Certified bond orders and charges of a C₁₂H₁₀ hydrocarbon with one pentagon and one hexagon in the Hubbard model

The molecule is C₁₂H₁₀, with the SMILES C=C1C=CC=CC1=C1C=CC=C1. Its 12 carbons, numbered in that order, have one π orbital each, and the 13 bonds are 1–2–…–12, 2–7 and 8–12. The Hamiltonian is H = −Σ tᵢⱼhᵢⱼ + U Σ nᵢ↑nᵢ↓, where hᵢⱼ = Σσ (c†ᵢσ cⱼσ + h.c.) hops along a bond. The hopping tᵢⱼ is 1.1 on 1–2, 3–4, 5–6, 7–8, 9–10 and 11–12, and 0.9 on the other bonds, with U = 1.

Consider the lowest state of this finite lattice model with 12 π electrons and total spin S = Sᶻ = 0, or the equal mixture if there are several. We bound its expectation values of 12 local operators X, such as h₃₄, n₉, n₁↑n₁↓ and S₃·S₄. A bond's order is ⟨hᵢⱼ⟩/2.

Bounds are rounded outwards (lower ones down, upper ones up). Ratios and percentages come from the printed numbers.

The Hückel levels are −2.292, −1.899, −1.293, −1.191, −0.738, −0.532, 0.159, 0.949, 1.285, 1.638, 1.677 and 2.237, so 12 free electrons close a shell below a gap of 0.691. Atom by atom, the frontier orbitals are (0.39, 0.19, −0.32, −0.31, 0.21, 0.35, −0.05, −0.46, −0.11, 0.33, 0.33, −0.11) at −0.532 and (0.58, −0.08, −0.30, 0.11, 0.34, −0.14, −0.40, 0.24, 0.22, −0.23, −0.23, 0.22) at 0.159. A Lanczos vector of spin 0 over 853,776 determinants shows that the lowest singlet has ⟨H⟩ ≤ −13.0876, against −12.8698 for the best determinant found, a correlation energy of 0.2178. So that singlet's ⟨X⟩ lies between the least and greatest values over all moments that obey its ceiling on ⟨H⟩, make ⟨A†B⟩ a positive semidefinite matrix, and have ⟨A†Z⟩ = 0 for Z = Σnᵢ − 12 and the total Sᶻ and S⁺. They are also invariant under spin rotations and the symmetry (9↔12, 10↔11). A and B run over 1, cᵢσ, nᵢ, nᵢ↑nᵢ↓, cᵢ↑cᵢ↓ and the spins Sᵢ and the families below, together with adjoints, spin-rotated images and i ↔ j.

level | added | moments | ⟨H⟩ ≥ | room under the ceiling | room/correlation energy | seconds for all X
1 | nᵢ↓cᵢ↑ on the 12 atoms | 496 | −13.2656 | 0.1780 | 82% | 4.5
2 | Sᶻᵢcⱼ↑ + S⁻ᵢcⱼ↓ on the 13 bonds | 1053 | −13.1655 | 0.0779 | 36% | 20
3 | nᵢcⱼ↑ on the 13 bonds | 1939 | −13.1535 | 0.0659 | 30% | 94
4 | stationarity conditions, ⟨[H, A†B]⟩ = 0, true of any eigenstate, for A and B of the form cᵢ↑ or nᵢ↓cᵢ↑ | 2072 | −13.1525 | 0.0649 | 30% | 150

Each end of each interval on ⟨X⟩ has its own verified certificate.

X | free electrons | level 1 | level 2 | level 3 | level 4 | symmetry-averaged trial state
h₁₂ | 1.604 | [1.06, 1.87] | [1.29, 1.80] | [1.316, 1.782] | [1.442, 1.686] | 1.603
h₂₃ | 0.823 | [0.31, 1.30] | [0.47, 1.14] | [0.506, 1.112] | [0.692, 0.914] | 0.795
h₂₇ | 0.789 | [0.27, 1.24] | [0.44, 1.08] | [0.466, 1.055] | [0.654, 0.861] | 0.760
h₃₄ | 1.653 | [1.12, 1.88] | [1.35, 1.82] | [1.378, 1.798] | [1.476, 1.702] | 1.643
h₄₅ | 0.938 | [0.40, 1.43] | [0.57, 1.26] | [0.601, 1.227] | [0.785, 1.035] | 0.900
h₃₄ − h₂₇ | 0.864 | [0.20, 1.40] | [0.46, 1.23] | [0.498, 1.196] | [0.686, 1.003] | 0.883
n₁ | 0.787 | [0.51, 1.30] | [0.63, 1.15] | [0.651, 1.129] | [0.798, 0.986] | 0.880
n₉ | 1.090 | [0.83, 1.29] | [0.93, 1.22] | [0.942, 1.205] | [1.028, 1.107] | 1.075
n₁↑n₁↓ | 0.155 | [0.00, 0.38] | [0.03, 0.29] | [0.042, 0.270] | [0.092, 0.212] | 0.144
n₉↑n₉↓ | 0.297 | [0.07, 0.39] | [0.152, 0.341] | [0.159, 0.333] | [0.188, 0.294] | 0.252
S₂·S₇ | −0.058 | [−0.55, 0.55] | [−0.19, 0.03] | [−0.172, 0.016] | [−0.158, 0.006] | −0.063
S₃·S₄ | −0.256 | [−0.60, 0.60] | [−0.44, −0.19] | [−0.422, −0.208] | [−0.404, −0.232] | −0.316

Level 1 proves that bond 3–4 has a higher order than 2–7. Level 4 proves that atom 9 has a negative π charge and that atom 1 has a positive π charge. No level proves that the interaction lowers ⟨n₁↑n₁↓⟩ or that the interaction lowers ⟨S₃·S₄⟩, as in the trial state. Subtracting level 4's intervals of h₃₄ and h₂₇ would give [0.615, 1.048], 1.37 times as wide as bounding the difference itself. Stationarity narrows the intervals by 13% for S₂·S₇ up to 70% for n₉.

A worse trial state raises the ceiling. At level 3 the interval for h₂₇ then grows like this:

ceiling raised by | room | interval | width/√room
0 | 0.0659 | [0.466, 1.055] | 2.3
0.07 | 0.1359 | [0.329, 1.171] | 2.3
0.2 | 0.2659 | [0.145, 1.315] | 2.3
1 | 1.0659 | [−0.519, 1.733] | 2.2

From the first row to the third, the width goes as the room to the power 0.49, near the ½ expected if the least energy at fixed ⟨X⟩ is quadratic in ⟨X⟩.